Ground-state phase diagram of the 3-state Potts model on the stuffed kagome lattice

The infinite stuffed kagome lattice consists of the integer points (x, y), of type A where x and y are both even and B elsewhere, with metric R² = x² + xy + y². Each site has one of 3 colours s, and H = Σ J δ(sᵢ, sⱼ), counting each pair once, with couplings labelled by symmetry class.

class | R² | example | pairs per site
1 | 1 | (0,0) to (1,0), A–B | 3/2
1′ | 1 | (1,0) to (0,1), B–B | 3/2
3′ | 4 | (0,0) to (2,0), A–A | 3/4

Bound the ground-state energy per site, E₀, for all real J₁, J₁′ and J₃′.

With spatial averages P = ⟨δ(sᵢ, sⱼ)⟩, the energy per site is E = (3/2)J₁P₁ + (3/2)J₁′P₁′ + (3/4)J₃′P₃′. An inequality that holds in every state of a small cluster can be averaged over all the cluster's symmetry images. That makes it a linear constraint on these moments in any configuration, periodic or not. Below, a, b, c, … are the values on a cluster's sites, in order, and brackets give the classes of their pairs.

On the straight row a (0,0), b (1,0), c (2,0) [ab, bc in class 1; ac in 3′], weights 1, −1, 1 give ⟨Σ N²⟩ = 3 − 4P₁ + 2P₃′ ≥ 1, or L₁ = 1 − 2P₁ + P₃′ ≥ 0. Here N is the total weight of the sites of one colour, and 3 integers with a given sum have the least Σ N² when as equal as possible.
On the equilateral triangle a (0,0), b (1,0), c (0,1) [ab, ac in 1; bc in 1′], weights −1, 1, 1 give ⟨Σ N²⟩ = 3 − 4P₁ + 2P₁′ ≥ 1, or L₂ = 1 − 2P₁ + P₁′ ≥ 0.
On (0,0), (1,0), (1,1) [ab in 1; bc in 1′; ac in a further class 2, with R² = 3], weights 1, 1, −1 give ⟨Σ N²⟩ = 3 + 2P₁ − 2P₁′ − 2P₂ ≥ 1, or 1 + P₁ − P₁′ − P₂ ≥ 0. On a (0,0), b (1,0), c (2,0), d (0,2) [ab, bc in 1; bd in 2; ac, ad, cd in 3′], unit weights give ⟨Σ N²⟩ = 4 + 4P₁ + 6P₃′ + 2P₂ ≥ 4+1+1, or −1 + 2P₁ + 3P₃′ + P₂ ≥ 0. Adding these two cancels P₂ and leaves L₃ = 3P₁ − P₁′ + 3P₃′ ≥ 0.
On (0,0), (2,0), (0,1) [ac in 1; bc in 2; ab in 3′], weights 1, −1, 1 give ⟨Σ N²⟩ = 3 + 2P₁ − 2P₃′ − 2P₂ ≥ 1, or 1 + P₁ − P₃′ − P₂ ≥ 0. On the rhombus a (0,0), b (1,0), c (0,1), d (1,1) [ab, ac in 1; bc, bd, cd in 1′; ad in 2], unit weights give ⟨Σ N²⟩ = 4 + 4P₁ + 6P₁′ + 2P₂ ≥ 4+1+1, or −1 + 2P₁ + 3P₁′ + P₂ ≥ 0. Adding these two cancels P₂ and leaves L₄ = 3P₁ + 3P₁′ − P₃′ ≥ 0.
On a (0,0), b (1,0), c (2,0), d (0,1), e (1,1), f (0,2), with [ab] for δ(a, b), add these lines, whose means follow the arrows:
  −2([ab] + [ad] + [bc] + [ce] + [df] + [ef]) → −12P₁
  −([bd] + [be] + [de]) → −3P₁′
  4([ac] + [af] + [cf]) → 12P₃′
Over 3⁶ states the least sum is −7, so L₅ = 7 − 12P₁ − 3P₁′ + 12P₃′ ≥ 0.
On the sites of L₅, add:
  −2([ab] + [ad] + [bc] + [ce] + [df] + [ef]) → −12P₁
  4([bd] + [be] + [de]) → 12P₁′
  −([ac] + [af] + [cf]) → −3P₃′
Over 3⁶ states the least sum is −7, so L₆ = 7 − 12P₁ + 12P₁′ − 3P₃′ ≥ 0.

These, with the obvious P₁ ≥ 0, P₁′ ≥ 0, 1 − P₁′ ≥ 0, P₃′ ≥ 0 and 1 − P₃′ ≥ 0, enclose a polytope with 12 vertices. As E is linear, its least value at a vertex bounds E₀ from below.

vertex | k with Lₖ = 0 | P₁ | P₁′ | P₃′ | E
I | 1, 2 | 1 | 1 | 1 | (6J₁ + 6J₁′ + 3J₃′)/4
II | 2, 6 | 2/3 | 1/3 | 1 | (4J₁ + 2J₁′ + 3J₃′)/4
III | 4, 6 | 1/3 | 0 | 1 | (2J₁ + 3J₃′)/4
IV | – | 0 | 1 | 1 | (6J₁′ + 3J₃′)/4
V | 4 | 0 | 1/3 | 1 | (2J₁′ + 3J₃′)/4
VI | 3 | 0 | 1 | 1/3 | (6J₁′ + J₃′)/4
VII | 1, 5 | 2/3 | 1 | 1/3 | (4J₁ + 6J₁′ + J₃′)/4
VIII | 1, 5 | 1/2 | 1/3 | 0 | (3J₁ + 2J₁′)/4
IX | 2, 6 | 1/2 | 0 | 1/3 | (3J₁ + J₃′)/4
X | 1, 2 | 1/2 | 0 | 0 | 3J₁/4
XI | 3, 5 | 1/3 | 1 | 0 | (J₁ + 3J₁′)/2
XII | 3, 4 | 0 | 0 | 0 | 0

Periodic structures realize these:
I: colour 1 everywhere.
II: colour 1 at (1,1); otherwise colour 2, with periods (2,0), (0,2) (4-site cell).
III: colour 1 at (1,1); colour 2 at (0,1); otherwise colour 3, with periods (2,0), (0,2) (4-site cell).
IV: colour 1 on type A and colour 2 on type B.
V: colour 1 at (1,1); colour 2 at (0,0); otherwise colour 3, with periods (2,0), (0,2) (4-site cell).
VI: colour 1 at (0,0); colour 2 at (0,2); otherwise colour 3, with periods (2,0), (−2,4) (8-site cell).
VII: colour 1 at (0,0); otherwise colour 2, with periods (2,2), (−2,4) (12-site √3×√3 cell).
VIII: colour 1 at (0,0), (1,0), (3,1); colour 2 at (2,0), (3,0), (2,1), (1,3); otherwise colour 3, with periods (2,2), (−2,4) (12-site √3×√3 cell).
IX: colour 1 at (1,0), (2,1), (1,3); colour 2 at (0,0), (0,1), (3,1), (1,2); otherwise colour 3, with periods (2,2), (−2,4) (12-site √3×√3 cell).
X: colour 1 at (0,0), (0,1), (3,1), (1,2); colour 2 at (3,0), (1,1), (0,2), (0,3); otherwise colour 3, with periods (2,2), (−2,4) (12-site √3×√3 cell).
XI: colour 1 at (0,0); colour 2 at (2,0); otherwise colour 3, with periods (2,2), (−2,4) (12-site √3×√3 cell).
XII: colour 1 where x − y ≡ 0 mod 3; colour 2 for 2; otherwise colour 3 (12-site √3×√3 cell).

As all 12 are realized, the bound is always exact. A realized vertex is a ground state wherever no adjacent vertex (in brackets) is lower, for example:
VI: J₃′ ≥ 0 (IV), 2J₁ ≥ J₃′ (XI), 6J₁′ + J₃′ ≤ 0 (XII).
VII: J₁ + J₃′ ≥ 0 (I), J₁ + 4J₁′ + J₃′ ≤ 0 (VIII), 2J₁ + J₃′ ≤ 0 (XI).
VIII: J₁ + 4J₁′ + J₃′ ≥ 0 (VII), J₁′ ≤ 0 (X), 4J₁′ ≥ J₁ (XI).
IX: J₁ + 2J₁′ + 2J₃′ ≥ 0 (II), 2J₃′ ≥ J₁ (III), J₃′ ≤ 0 (X).
X: J₁ + 2J₁′ + J₃′ ≥ 0 (I), J₁′ ≥ 0 (VIII), J₃′ ≥ 0 (IX), J₁ ≤ 0 (XII).
XI: J₃′ ≥ 2J₁ (VI), 2J₁ + J₃′ ≥ 0 (VII), J₁ ≥ 4J₁′ (VIII), J₁ + 3J₁′ ≤ 0 (XII).
XII: 2J₁ + 3J₃′ ≥ 0 (III), 2J₁′ + 3J₃′ ≥ 0 (V), 6J₁′ + J₃′ ≥ 0 (VI), J₁ ≥ 0 (X), J₁ + 3J₁′ ≥ 0 (XI).

The last table starts from the box in which each moment has its own range, and admits the Lₖ by cluster size. It counts the region's vertices and those that a structure realizes. The searches whose results were kept took 0.1 s, with candidate clusters and inequalities already listed.

inequalities | vertices | realized | relative volume
none | 8 | 3 | 1.62
up to 3 sites | 8 | 4 | 1.08
up to 4 sites | 10 | 8 | 1.02
up to 6 sites | 12 | 12 | 1.00